Order of two Bloch levels at k = (1, 0, 0) in a body-centred orthorhombic lattice with space group Ibam

A particle in the infinite continuum has H = −∇² + V, with

V = −3 C₁ − 1.5 C₂ − 1.5 C₃
C₁ = cos x cos y
C₂ = cos 2y
C₃ = sin 2x sin y cos z

The coordinates are the phases bᵢ·r of the conventional cell's reciprocal basis, so ∇² = ∂x² + 1.5∂y² + 2∂z², with energies in units of ħ²b₁²/2m. Reciprocal vectors G = (h, j, l) have integer entries with h + j + l even, and |G|² = h² + 1.5j² + 2l².

At Bloch vector k = (1, 0, 0), sector A is even under (x, y, z) → (x, −y, z + π) and (x, y, −z), and odd under (−x, y, z + π). Sector B is even under (−x, y, z + π), (−x, y, −z + π) and (x, −y, z + π). Bound their lowest levels, E_A and E_B, and Δ = E_B − E_A.

Bounds are rounded outwards (lower ones down, upper ones up). Percentages, and bounds on Δ for this V, come from the printed numbers.

Term by term V ≥ −(3×1 + 1.5×1 + 1.5×1) = −6, and subdividing the cell proves V ≥ v = −4.51.

Sector A has symmetrized waves of kinetic energy 1, 4.5, 5.5, …, of which ten are needed.

function | kinetic energy t | mean square
f₁ = sin x | 1 | 1/2
f₂ = cos x sin y cos z | 4.5 | 1/8
f₃ = sin 2x cos y | 5.5 | 1/4
f₄ = sin x cos 2y | 7 | 1/4
f₅ = sin 2y cos z | 8 | 1/4
f₆ = sin 3x | 9 | 1/2
f₇ = cos 3x sin y cos z | 12.5 | 1/8
f₈ = sin 3x cos 2y | 15 | 1/4
f₉ = sin 2x cos 3y | 17.5 | 1/4
f₁₀ = cos 4x sin 2y cos z | 24 | 1/8

C₁f₁ = (1/2) f₃
C₂f₁ = f₄
C₃f₁ = (1/2) f₂ − (1/2) f₇
Vf₁ = −0.75 f₂ − 1.5 f₃ − 1.5 f₄ + 0.75 f₇
C₁f₃ = (1/4) f₁ + (1/4) f₄ + (1/4) f₆ + (1/4) f₈
C₂f₃ = (1/2) f₃ + (1/2) f₉
C₃f₃ = (1/4) f₅ − (1/4) f₁₀
Vf₃ = −0.75 f₁ − 0.75 f₃ − 0.75 f₄ − 0.375 f₅ − 0.75 f₆ − 0.75 f₈ − 0.75 f₉ + 0.375 f₁₀

So f₁ has energy θ = 1, and squared couplings (after normalization) w₂ = 0.75²/4 = 0.140625, w₃ = 1.5²/2 = 1.125, w₄ = 1.5²/2 = 1.125 and w₇ = 0.75²/4 = 0.140625. Orthogonal to f₁ and f₃, H ≥ t + v ≥ 4.5 − 4.51 = −0.01. So E = −0.31 is a lower bound if the Schur complement of H − E on f₁ and f₃ is nonnegative. Each other function lowers that by at most the product of its couplings over t + v − E, which leaves 1/2 × [[a, b], [b, c]], with
a = 1.31 − 0.140625/0.3 − 1.125/2.8 − 0.140625/8.3 ≥ 0.422
c = 2.53 − 0.28125/2.8 − 0.0703125/3.8 − 0.5625/4.8 − 0.28125/10.8 − 0.28125/13.3 − (9/256)/19.8 ≥ 2.244
|b| = |−0.75 − 0.5625/2.8| ≤ 0.951
As a > 0 and ac ≥ b², E_A ≥ −0.31. From above, f₁ + u f₃ has energy (1 − 1.5 u + 2.375 u²)/(1 + 0.5 u²), and u = 0.37 gives E_A ≤ 0.73.

Sector B starts at t = 1, 1.5, 4.5, …, of which eight are needed.

function | t | mean square
g₁ = cos x | 1 | 1/2
g₂ = cos y | 1.5 | 1/2
g₃ = sin x sin y cos z | 4.5 | 1/8
g₄ = cos 2x cos y | 5.5 | 1/4
g₅ = cos x cos 2y | 7 | 1/4
g₆ = sin 2x sin 2y cos z | 12 | 1/8
g₇ = sin 3x sin y cos z | 12.5 | 1/8
g₈ = cos 3y | 13.5 | 1/2

C₁g₁ = (1/2) g₂ + (1/2) g₄
C₂g₁ = g₅
C₃g₁ = (1/2) g₃ + (1/2) g₇
Vg₁ = −1.5 g₂ − 0.75 g₃ − 1.5 g₄ − 1.5 g₅ − 0.75 g₇
C₁g₂ = (1/2) g₁ + (1/2) g₅
C₂g₂ = (1/2) g₂ + (1/2) g₈
C₃g₂ = (1/2) g₆
Vg₂ = −1.5 g₁ − 0.75 g₂ − 1.5 g₅ − 0.75 g₆ − 0.75 g₈

Here θ = 1, and w₂ = 1.5² = 2.25, w₃ = 0.75²/4 = 0.140625, w₄ = 1.5²/2 = 1.125, w₅ = 1.5²/2 = 1.125 and w₇ = 0.75²/4 = 0.140625. Keeping g₁ and g₂, with E = −1.51 below 4.5 − 4.51:
a = 2.51 − 0.140625/1.5 − 1.125/2.5 − 1.125/4 − 0.140625/9.5 ≥ 1.67
c = 2.26 − 1.125/4 − 0.140625/9 − 0.5625/10.5 ≥ 1.909
|b| = |−1.5 − 1.125/4| ≤ 1.782
As a > 0 and ac ≥ b², E_B ≥ −1.51. From above, g₁ + u g₂ has energy (1 − 3 u + 0.75 u²)/(1 + u²), and u = 1.1 gives E_B ≤ −0.63.

So far −2.24 ≤ Δ ≤ −0.32, which already puts B lower. Now let P project on a sector's n functions of least kinetic energy, listed above or not. Ritz's upper bound ignores the rest. Schur's lower bound keeps the couplings to them, but lowers V to −4.51 among them. Aronszajn's lowers W = V + 4.51 ≥ 0 to WP(PWP)⁻¹PW, and also bounds the second level, which Temple's inequality needs.

sector | n | Ritz (upper) | Schur | Aronszajn | Temple | (upper − best lower)/splitting | time
A | 1 | 1.00 | −0.48 | −0.29 | no bound | 84% | 4 ms
A | 3 | 0.70 | 0.03 | 0.15 | −0.07 | 36% | 5 ms
A | 7 | 0.457 | 0.426 | 0.427 | 0.381 | 1.9% | 5 ms
A | 16 | 0.4372 | 0.4353 | 0.4353 | 0.4281 | 0.12% | 6 ms
A | 37 | 0.435654 | 0.435633 | 0.435633 | 0.435472 | 0.0014% | 8 ms
B | 1 | 1.00 | −3.57 | −3.07 | no bound | 264% | 4 ms
B | 3 | −0.64 | −1.48 | −1.30 | −2.73 | 43% | 5 ms
B | 7 | −1.052 | −1.127 | −1.120 | −1.295 | 4.4% | 5 ms
B | 16 | −1.0981 | −1.1059 | −1.1053 | −1.1374 | 0.47% | 5 ms
B | 38 | −1.104290 | −1.104365 | −1.104363 | −1.105109 | 0.0047% | 8 ms
B | 84 | −1.10435671 | −1.10435675 | −1.10435675 | −1.10435747 | 2.6×10⁻⁶% | 17 ms

Hence −1.54001075 ≤ Δ ≤ −1.53998971, and B is lower. Among all the levels at this k (uncertified), E_A is band 2 and E_B is band 1.

First-order perturbation theory gives Δ = 0, missing the splitting. Second order gives 1 − 0.140625/3.5 − 1.125/4.5 − 1.125/6 − 0.140625/11.5 ≈ 0.510 for A, which is provably too high, by about 4.8% of |Δ|. For B it gives 1 − 2.25/0.5 − 0.140625/3.5 − 1.125/4.5 − 1.125/6 − 0.140625/11.5 ≈ −3.990, which is provably too low, by about 187% of |Δ|.

With λV in place of V, the two unrounded second-order sums predict Δ ≈ −4.5 λ².

λ | predicted | certified Δ
−1 | −4.50 | [−0.771, −0.770]
0.25 | −0.281 | [−0.255, −0.254]
0.5 | −1.13 | [−0.693, −0.692]
1 | −4.50 | [−1.55, −1.53]
2 | −18.0 | [−2.80, −2.79]
4 | −72.0 | [−4.28, −4.27]